Boundary terms in a cluster bound for the Hubbard model on a chain with hexagons and four sites per cell at n = 7/8

Spin-½ electrons move on an infinite one-dimensional lattice with sites A, B, C and D in each cell. Each cell's bonds, with the far end's cell offset in brackets, are of four types:
  α: A–B
  β: B–D, C–A(1)
  γ: C–D
  δ: D–C(1)
Coordination numbers are 2 for A and B, and 3 for C and D.

  H = −Σ_bonds t T_ij + Σ_sites U d_i,

with T_ij = Σ_σ (c†_iσ c_jσ + h.c.), n_i = n_i↑ + n_i↓ and d_i = n_i↑ n_i↓. Here t = 1 and U = 6. There are n = 7/8 electrons per site, or 7/2 per cell, and e is the ground-state energy per site.

Take the cluster C0 A1 B1 C1 D1 C2, with sites numbered 1 to 6 in that order. Sites are named by position, so B1 is site B of cell 1. Which equalities between the means of equivalent operators raise its lower bound on e most, once the weights of H's own terms are optimized?

Bounds are rounded outwards (lower ones down, upper ones up). Gaps and percentages come from the printed numbers.

Averaging a ground state over the lattice's symmetries keeps its energy and gives equivalent terms equal means. The equivalent sites are A ~ B and C ~ D. So if a cluster operator h has the same total coefficient, for each type of term, as one cell of H − μ Σ n_i, then 4e − 3.5μ = ⟨h⟩, which is at least the lowest level λ of h over all sectors of particle number and Sᶻ. Each bound has its own best μ, and a cluster's means refer to a mixture of the lowest states of h with the right density. The cluster has the bonds α 23, β 12 35, γ 45, δ 56. Equal weights give
  h = −(T_12 + T_23 + T_35 + T_45 + T_56) + 6(d_2 + d_3) + 3(d_1 + d_4 + d_5 + d_6) − μ[(n_2 + n_3) + 0.5(n_1 + n_4 + n_5 + n_6)],
and e ≥ −0.8796 at μ ≈ 1.35. The largest sector has 400 states. Some of the means that should agree are (uncertified)
  d_2 0.057, d_3 0.036;
  d_1 0.059, d_4 0.053, d_5 0.126, d_6 0.053;
  T_12 1.221, T_35 0.869;
  n_2 0.877, n_3 0.804;
  n_1 0.877, n_4 0.927, n_5 0.909, n_6 0.927.
The optimized weights, at μ = 1.39, round to
  h = −T_23 − 0.37 T_12 − 1.63 T_35 − T_45 − T_56 + 4.21 d_2 + 7.79 d_3 + 0.52 d_1 + 1.51 d_4 + 8.45 d_5 + 1.52 d_6 − 0.93 n_2 − 1.85 n_3 − 0.15 n_1 − 0.33 n_4 − 1.96 n_5 − 0.34 n_6.
With 0, 1, 2, … electrons the lowest levels are about 0.00, −3.98, −6.45, −7.45, −8.01, −8.075, −8.074, −7.62, −6.61, −4.67, −1.39, 4.76, 12.88. The proved minimum gives e ≥ [−8.0755 + 1.39 × 3.5]/4 ≥ −0.8027. A separate certificate, not shown, has less rounded coefficients, and its own minimum over all particle numbers gives −0.8024.

Upper bounds come from trial states. Uncorrelated sites, filled at random so as to minimize just the on-site terms, have energy 0. A Hartree–Fock state in a doubled cell (local spins up to 0.44, a net spin of 0.03 per site, densities that differ by up to 0.38 on equivalent sites) gives e ≤ −0.5099. Matrix-product states of bond dimension 16, 40 and 100 give e ≤ −0.6481, −0.6772 and −0.6855. A gap is the distance from a lower bound to −0.6855, relative to the energy 0.6855 gained over the uncorrelated sites.

If operators F and G are equivalent in the lattice, a multiple of F − G may be added to h, and the best one forces ⟨F⟩ = ⟨G⟩. We write S_i for the spin at i, P_ij = c†_i↑ c†_i↓ c_j↓ c_j↑ + h.c., X_ij = Σ_σ (c†_iσ c_jσ + h.c.) n_i,−σ, Y_ij = Σ_σ (c†_iσ c_jσ + h.c.)(n_i,−σ − n_j,−σ)², S_ij = ½ c†_i σ c_j + h.c. (σ being the Pauli matrices) and R_kij = c†_k↑ c†_k↓ (c_i↓ c_j↑ + c_j↓ c_i↑) + h.c. For the five types of operator whose means disagree most, among simple ones on up to three orbitals, imposing just the most violated relation gives
  T_46 − T_14, with mean 0.648: e ≥ −0.7979;
  Y_46 − Y_14, with mean 0.332: e ≥ −0.7956;
  X_64 − X_41, with mean 0.287: e ≥ −0.7924;
  X_46 − X_14, with mean 0.274: e ≥ −0.7936;
  n_2 T_13 − n_3 T_25, with mean 0.105: e ≥ −0.8011.
Each step below makes such trials and keeps the best, reoptimizing all coefficients. An arrow is a translation, and ~ another symmetry.
step | F | G | their sites | ⟨F⟩, ⟨G⟩ before | both after | lower bound | its rise as a share of the starting gap
1 | X_64 | X_41 | C2 C1 → C1 C0 | 0.168, −0.119 | 0.084 | −0.7924 | 8.6%
2 | X_46 | X_14 | C1 C2 → C0 C1 | 0.181, 0.023 | 0.137 | −0.7899 | 2.1%
3 | Y_14 | Y_46 | C0 C1 → C1 C2 | 0.189, 0.118 | 0.144 | −0.7882 | 1.5%
4 | X_13 | X_52 | C0 B1 ~ D1 A1 | 0.126, 0.065 | 0.079 | −0.7867 | 1.3%
5 | X_65 | X_56 | C2 D1 ~ D1 C2 | 0.405, 0.346 | 0.370 | −0.7846 | 1.8%
6 | X_45 | X_54 | C1 D1 ~ D1 C1 | 0.347, 0.283 | 0.308 | −0.7820 | 2.2%
7 | X_35 | X_21 | B1 D1 ~ A1 C0 | 0.321, 0.270 | 0.305 | −0.7803 | 1.5%
8 | P_14 | P_46 | C0 C1 → C1 C2 | 0.015, −0.014 | −0.002 | −0.7793 | 0.9%
9 | R_523 | R_123 | D1 A1 B1 ~ C0 A1 B1 | 0.049, 0.017 | 0.043 | −0.7788 | 0.4%
10 | S_2·S_15 | S_3·S_15 | A1 C0 D1 ~ B1 C0 D1 | −0.031, −0.064 | −0.047 | −0.7785 | 0.3%
11 | S_1·S_4 | S_4·S_6 | C0 C1 → C1 C2 | 0.028, −0.050 | −0.026 | −0.7781 | 0.3%
12 | X_31 | X_25 | B1 C0 ~ A1 D1 | 0.071, 0.057 | 0.064 | −0.7779 | 0.2%

At step 6 the largest mismatch, 0.097 between T_14 and T_46, would have gained 0.0003, against 0.0026 for the one kept.

Optimizing the weights of H's terms imposes 9 relations and gives −0.8024. Whole families add to that:
family | more relations | lower bound | share of that gap closed
+ X_ij | 10 | −0.7799 | 19%
+ n_i d_j | 10 | −0.7909 | 10%
+ Y_ij | 3 | −0.7940 | 7.2%
+ T_ij | 2 | −0.7968 | 4.8%
+ S_k·S_ij | 6 | −0.7987 | 3.2%
+ d_k S_i·S_j | 6 | −0.7991 | 2.8%
+ n_k S_i·S_j | 6 | −0.7999 | 2.1%
+ n_k T_ij | 6 | −0.8007 | 1.5%
+ n_i n_j | 3 | −0.8009 | 1.3%
+ d_k T_ij | 6 | −0.8011 | 1.1%
+ d_i d_j | 3 | −0.8011 | 1.1%
+ n_k n_i n_j | 2 | −0.8014 | 0.9%
+ R_kij | 6 | −0.8019 | 0.4%
+ P_ij | 3 | −0.8020 | 0.3%
+ S_i·S_j | 3 | −0.8022 | 0.2%
+ the families on up to two orbitals together | 37 | −0.7771 | 22%
+ the families on up to three orbitals together | 75 | −0.7766 | 22%
The first eight families' largest mismatches at the optimized weights are X_64 0.168 against X_41 −0.119; n_4 d_5 0.032 against n_5 d_4 0.019; Y_46 0.177 against Y_14 −0.155; T_46 0.374 against T_14 −0.274; S_2·S_35 −0.098 against S_3·S_12 −0.168; d_1 S_2·S_3 −0.003 against d_5 S_2·S_3 −0.015; n_1 S_2·S_3 −0.278 against n_5 S_2·S_3 −0.303; n_2 T_13 0.104 against n_3 T_25 −0.001.
The last row took 5 s from a warm start, and the twelve chosen relations reach 95% of its gain over their starting point.

The gap 0.0911 of the best bound splits among the terms of H by the difference of their uncertified means:
term | coefficient per site | mean in the bound | in the best trial state | part of the gap
d_i on A and B | 3 | 0.05285 | 0.04605 | −0.0204
d_i on C and D | 3 | 0.06306 | 0.06013 | −0.0088
T_ij on α bonds | −0.25 | 0.97155 | 0.80852 | 0.0408
T_ij on β bonds | −0.5 | 0.83940 | 0.90607 | −0.0333
T_ij on γ bonds | −0.25 | 0.86801 | 0.76089 | 0.0268
T_ij on δ bonds | −0.25 | 0.97884 | 0.63471 | 0.0860

Result: −0.7766 ≤ e ≤ −0.6855, a gap of 13%. The lower bound comes from adding the families on up to three orbitals together, by a separate certificate that is not shown. The best mean-field energy found, −0.5099, is too high by 0.1756 to 0.2667.